Quantum bond vibrations in a C₁₆H₁₂ skeleton with two five-membered rings and one six-membered ring

In a Su–Schrieffer–Heeger model without Coulomb terms, 16 π electrons in all, each of spin ½, move on 16 carbon atoms, bonded along 1–2–3–4–5–6–7–8–9–4, 3–16–15–5, 6–13–14, 7–12–11–10–8. The one-electron matrix h has −t on each of the 18 bonds, and each t is the coordinate of its own untruncated oscillator, with the potential (t − 1)²/κ and the quantum ω. In units of an unstrained bond's hopping, κ = 1 and ω = 0.1. Enclose the ground energy E, counted from the free oscillators' zero-point energy.

Bounds are rounded outwards (lower ones down, upper ones up), and both terms of a bond's energy are rounded so as to lower it. The tables' gaps come from the printed numbers.

At t = 1, det(x + h) = x(x² + x − 1)(x¹³ − x¹² − 16x¹¹ + 15x¹⁰ + 96x⁹ − 85x⁸ − 272x⁷ + 229x⁶ + 375x⁵ − 300x⁴ − 231x³ + 173x² + 47x − 32). The occupied Hückel levels are −2.520, −2.083, −1.681, −1.273, −1.152, −0.790, −0.618, −0.494, which before rounding give −21.223. A Lewis structure that doubles 1–2, 3–16, 4–9, 5–15, 6–7, 8–10, 11–12, 13–14, at t = 2, gives E ≤ −8·3 = −24.

At any geometry the electrons' energy is at least −tr|X|, with X = h − μ, and tr|X| ≤ tr(A + XA⁻¹X)/2 for every matrix A > 0. That is quadratic in the t's, so H lies above a set of softened harmonic oscillators. For μ = 0 and a diagonal A, each atom adds −A/2. A bond gains −ct², with c the mean of 1/A on its two atoms, and its ground energy is −c/(1 − κc) + (ω/2)(√(1 − κc) − 1).
A = 2.5, as in McClelland's bound, gives E ≥ −16·1.25 − 18(0.6667 + 0.0113) = −32.204. Better, take A = 1.9 on the two atoms with one bond, 2.4 on the eight atoms with two bonds and 2.8 on the six atoms with three bonds:
two bonds of type 1–2: c = 215/456, 1 − κc = 241/456, energy −0.8922 − 0.0137
three bonds of type 2–2: c = 5/12, 1 − κc = 7/12, energy −0.7143 − 0.0119
eight bonds of type 2–3: c = 65/168, 1 − κc = 103/168, energy −0.6311 − 0.0109
five bonds of type 3–3: c = 5/14, 1 − κc = 9/14, energy −0.5556 − 0.01
So E ≥ −(2·1.9 + 8·2.4 + 6·2.8)/2 − 2·0.9059 − 3·0.7262 − 8·0.642 − 5·0.5656 = −31.8544.

From above, relaxing the bonds to t = 1 + κp, with p the bond order, moves the levels to −3.89, −3.25, −2.68, −2.14, −1.95, −1.46, −0.97, −0.85, at an elastic cost of 6.612. From the unrounded levels, that determinant gives E ≤ −27.781, and mixing in states with one phonon and one electron–hole pair gives E ≤ −27.866 (40 ms). The unrounded levels' HOMO–LUMO gap goes from 0.494 to 0.858. The tables give upper minus lower bound relative to the upper bound's gain over Hückel, here 6.643. The choice A = |X|, with μ at the Fermi level, makes the inequality exact at one geometry. At the relaxed one its diagonal is 1.76, 2.28, 2.25, 2.37, 2.35, 2.32, 2.37, 2.40, 2.05, 1.96, 2.15, 1.95, 2.28, 1.79, 2.01, 2.10. The first two rows are worked above, and the last bound is a separate certificate with a full matrix A.
A | E ≥ | gap
a number | −32.204 | 65%
by number of bonds | −31.8544 | 60%
|X| with every t ≈ 1.59 | no bound: the oscillators are unstable | undefined
|X| at the relaxed geometry | no bound: the oscillators are unstable | undefined
optimized (0.1 s) | −28.239 | 5.6%

The optimized A leaves frequencies of 0.18 to 0.79 times ω. Against the determinant it loses 0.458, 13% of that in the potential's minimum and 87% in zero-point energy, while the phonon admixture gains 0.085. Uncertified:
bonds | Hückel p | relaxed t | mean t in the lower bound
1–2 | 0.86 | 1.91 | 1.89
2–3 | 0.47 | 1.39 | 1.40
3–4 | 0.48 | 1.51 | 1.47
3–16 | 0.59 | 1.57 | 1.57
4–5 | 0.49 | 1.47 | 1.46
4–9 | 0.62 | 1.60 | 1.61
5–6 | 0.54 | 1.60 | 1.56
5–15 | 0.55 | 1.50 | 1.51
6–7 | 0.52 | 1.51 | 1.53
6–13 | 0.47 | 1.38 | 1.38
7–8 | 0.48 | 1.46 | 1.45
7–12 | 0.57 | 1.60 | 1.56
8–9 | 0.59 | 1.63 | 1.60
8–10 | 0.54 | 1.50 | 1.51
10–11 | 0.67 | 1.71 | 1.67
11–12 | 0.65 | 1.61 | 1.62
13–14 | 0.87 | 1.92 | 1.91
15–16 | 0.68 | 1.72 | 1.69

one change | range of relaxed t | E ≥, relaxed A | E ≥, optimized A | E ≤ | gap
ω = 0.03 | as above | unstable | −27.949 | −27.808 | 2.1%
ω = 0.3 | as above | unstable | −28.964 | −28.006 | 14%
ω = 0.5 | as above | unstable | −29.606 | −28.122 | 22%
ω = 1 | as above | unstable | −31.033 | −28.350 | 38%
κ = 0.1 | 1.05 to 1.09 | −21.930 | −21.929 | −21.887 | 6.3%
κ = 0.2 | 1.09 to 1.18 | −22.635 | −22.632 | −22.551 | 6.1%
κ = 0.3 | 1.13 to 1.27 | −23.340 | −23.333 | −23.214 | 6.0%
κ = 1.2 | 1.43 to 2.11 | unstable | −29.659 | −29.203 | 5.7%
κ = 1.5 | 1.48 to 2.41 | unstable | −31.821 | −31.260 | 5.6%